Sums of squares for a spin-½ chain with XXZ, ZXX and Z terms

Each site n ∈ ℤ has a spin ½, with Pauli matrices Xₙ, Yₙ, Zₙ, and

H = Σₙ [XₙXₙ₊₁Zₙ₊₂ + ZₙXₙ₊₁Xₙ₊₂ + Zₙ].

Bound the ground-state energy per site, e, by writing H as a constant plus squares.

Bounds are rounded outwards (lower ones down, upper ones up), but values after ≈ are rounded to the nearest. Gaps come from the printed numbers.

Term by term, e ≥ −3. Anticommuting terms do better, with a term shared among its translates where that helps: (0.5X₁X₂Z₃ + 0.5X₂X₃Z₄ + Z₂)² = 1.5 and ((1/3)Z₁X₂X₃ + (1/3)Z₂X₃X₄ + (1/3)Z₃X₄X₅)² = 1/3, so e ≥ −√1.5 − √(1/3) ≥ −1.803.

A square A†A has a nonnegative mean, and a Pauli string's lies in [−1, 1]. Write ≃ for equality once summed over translates.
A = 5 + 3Z₃ + 3Z₁X₂X₃ + 3Z₂X₃X₄ has A†A = 52 + 30Z₃ + 30Z₁X₂X₃ + 30Z₂X₃X₄ ≃ 52 + 30Z₁ + 60Z₁X₂X₃.
B = 5 + 3Z₂ + 3X₁X₂Z₃ + 3X₂X₃Z₄ has B†B = 52 + 30Z₂ + 30X₁X₂Z₃ + 30X₂X₃Z₄ ≃ 52 + 30Z₁ + 60X₁X₂Z₃.
The summand of H is then ≃ (1/60) A†A + (1/60) B†B − 26/15, so e ≥ −26/15 ≈ −1.7333.

A better choice:
C = 10 + 6Z₃ + 2X₁X₂Z₃ + 5X₂X₃Z₄ + 5X₃X₄Z₅ has C†C = 190 + 120Z₃ + 24X₁X₂ + 40X₁X₂Z₃ + 100X₂X₃Z₄ + 100X₃X₄Z₅ ≃ 190 + 120Z₁ + 24X₁X₂ + 240X₁X₂Z₃.
D = 9 + 5Z₃ − 2X₂X₃ + 3Z₁X₂X₃ + 4Z₂X₃X₄ + 2Z₃X₄X₅ has D†D = 139 − 12Z₁ + 90Z₃ − 36X₂X₃ + 20X₄X₅ + 54Z₁X₂X₃ + 72Z₂X₃X₄ + 36Z₃X₄X₅ ≃ 139 + 78Z₁ − 16X₁X₂ + 162Z₁X₂X₃.
The summand of H is then ≃ 0.00417 C†C + 0.0062 D†D − 1.6541 + 0.016 Z₁ − 0.00088 X₁X₂ − 0.0008 X₁X₂Z₃ − 0.0044 Z₁X₂X₃, so e ≥ −1.6541 − 0.016 − 0.00088 − 0.0008 − 0.0044 = −1.67618.

Matrix-product states of bond dimension χ give e ≤ −1.539 (χ = 2), −1.5909 (χ = 4) and −1.5920 (χ = 8 to 32). From its unrounded means, the best has ⟨C†C⟩ = 8.94 and ⟨D†D⟩ = 5.62. With their weights these contribute 0.0373 + 0.0348 = 0.0721 to its excess of about 0.0842 over −1.67618, and the leftover strings the rest. The best product state found has −1.4142, which puts the correlation energy at about 0.1778. Gaps to −1.5920 below are fractions of that.

A semidefinite program finds the best squares built from all strings, of limited length, in a window of sites, with leftover terms of H bounded by their size:

most factors | most sites spanned | window | strings | e ≥ | gap | time
1 | 1 | 4 | 13 | −3 | 792% | 0.02 s
1 | 1 | 12 | 37 | −3 | 792% | 0.02 s
2 | 2 | 4 | 40 | −1.733 | 79% | 0.02 s
2 | 2 | 10 | 112 | −1.689 | 55% | 0.1 s
2 | 3 | 6 | 100 | −1.635 | 24% | 0.09 s
3 | 3 | 4 | 112 | −1.733 | 79% | 0.09 s
3 | 3 | 6 | 208 | −1.5992 | 4.0% | 0.7 s
2 | 3 | 10 | 184 | −1.624 | 18% | 0.6 s
3 | 3 | 8 | 304 | −1.5950 | 1.7% | 3 s
3 | 4 | 6 | 397 | −1.5985 | 3.7% | 2 s

So −1.5950 ≤ e ≤ −1.5920. The lower bound comes from the row (3, 3, 8), by a separate certificate that is not printed.

uncertified mean | best row's optimum | trial state
XₙXₙ₊₁Zₙ₊₂ | −0.432 | −0.426
ZₙXₙ₊₁Xₙ₊₂ | −0.432 | −0.426
Zₙ | −0.731 | −0.741
XₙXₙ₊₁ | 0.413 | 0.416